Frustrating spins 1 on a triangular prism with all its sides capped

All 9 sites have spin s = 1. H = Σ J Sᵢ·Sⱼ over 21 bonds:
J = 1 on 1–7, 1–9, 2–7, 2–8, 3–8, 3–9, 4–7, 4–9, 5–7, 5–8, 6–8, 6–9
J = x on 1–2, 1–3, 1–4, 2–3, 2–5, 3–6, 4–5, 4–6, 5–6
As x rises from 0, bound the first point x* at which the ground state's total spin changes.

Bounds are rounded outwards (lower ones down, upper ones up), and the intercepts and slopes of the states' lines are rounded up. Percentages come from the printed bounds.

Write H = A + xB. For x ≤ 0, Lieb–Mattis applies to the sublattices {1…6} and {7,8,9}, of spins 6×1 = 6 and 3×1 = 3, so S = 3. Let E be the lowest energy with S = 3, and F that of the other 9 sectors. Certified diagonalization (0.6 s) gives, at x = 0:
S | multiplets | energy ≥ | slope ⟨B⟩ ≤
0 | 232 | −9.964 | 0.756
1 | 603 | −11.441 | 2.943
2 | 750 | −13.085 | 5.535
3 | 672 | −14.748 | 8.640
4 | 468 | −11.931 | 8.700
5 | 258 | −8.426 | 8.782
6 | 111 | −4.261 | 8.859
The 3 sectors left out have energy ≥ 0.548.

Split B into solvable pieces, with S(…) summing spins:
  0.5 S₁·S(2,3,4) ≥ −0.5×1×(3 + 1) = −2; likewise S₂·S(1,3,5), S₃·S(1,2,6), S₄·S(1,5,6), S₅·S(2,4,6) and S₆·S(3,4,5)
Pairs in several pieces get their full J: 2×0.5 = 1 on 1–2, 1–4 (and pairs equivalent by symmetry). So B ≥ −6×2 = −12. By Weyl, F ≥ −13.085 − 12x while E's state at x = 0 gives E ≤ −14.747 + 8.64x, so x* ≥ 1.662/20.64 ≥ 0.0805.

E and F are concave, so they lie above their chords and below their states' lines ⟨A⟩ + x⟨B⟩. The spin holds while one of E's lines is under F's chords, and has changed once one of F's lines is under E's chords. A coarse scan first finds the spin changed at x = 0.5, so start there.
x = 0.5: E ≥ −10.488 with line −14.666 + 8.359x, and F ≥ −10.966 (S = 1) with line −10.678 − 0.574x.
  −14.666 + 8.359x minus F's chord is −1.581 at 0 and 0.4795 at 0.5, so x* ≥ 0.5×1.581/2.0605 ≥ 0.383.
  −10.678 − 0.574x minus E's chord is 4.07 at 0 and −0.477 at 0.5, so x* ≤ 0.5×4.07/4.547 ≤ 0.448.
x = 0.4: E ≥ −11.328 with line −14.702 + 8.439x, and F ≥ −11.263 (S = 2) with line −12.676 + 3.534x.
  [0, 0.4] is safe: at worst, at 0.4, −11.326 < −11.263.
  −14.702 + 8.439x minus F's chord is −0.0634 at 0.4 and 0.4835 at 0.5, so x* ≥ 0.4 + 0.1×0.0634/0.5469 ≥ 0.4115.
  −12.676 + 3.534x minus E's chord is 0.0656 at 0.4 and −0.421 at 0.5, so x* ≤ 0.4 + 0.1×0.0656/0.4866 ≤ 0.4135.
x = 0.414: E ≥ −11.2096 with line −14.6987 + 8.428x, and F ≥ −11.2134 (S = 2) with line −12.6725 + 3.5247x.
  −14.6987 + 8.428x minus F's chord is −0.0645 at 0.4 and 0.003892 at 0.414, so x* ≥ 0.4 + 0.014×0.0645/0.068392 ≥ 0.4132.
  −12.6725 + 3.5247x minus E's chord is 0.06538 at 0.4 and −0.0036742 at 0.414, so x* ≤ 0.4 + 0.014×0.06538/0.0690542 ≤ 0.4133.

So 0.4132 ≤ x* ≤ 0.4133. The width is 0.024% of the lower end, and Weyl's bound reached 19% of that end. To first order in x, S = 2 would cross at (−13.085 + 14.748)/(8.64 − 5.535) ≈ 0.536. Classical spins start to cant near 0.400. Further diagonalization finds a ground state with S = 2 at x = 0.415; S = 1 at x = 0.5; S = 0 at x = 1; S = 1 at x = 1.5; S = 2 at x = 2; S = 0 at x = 3, 5 and 10.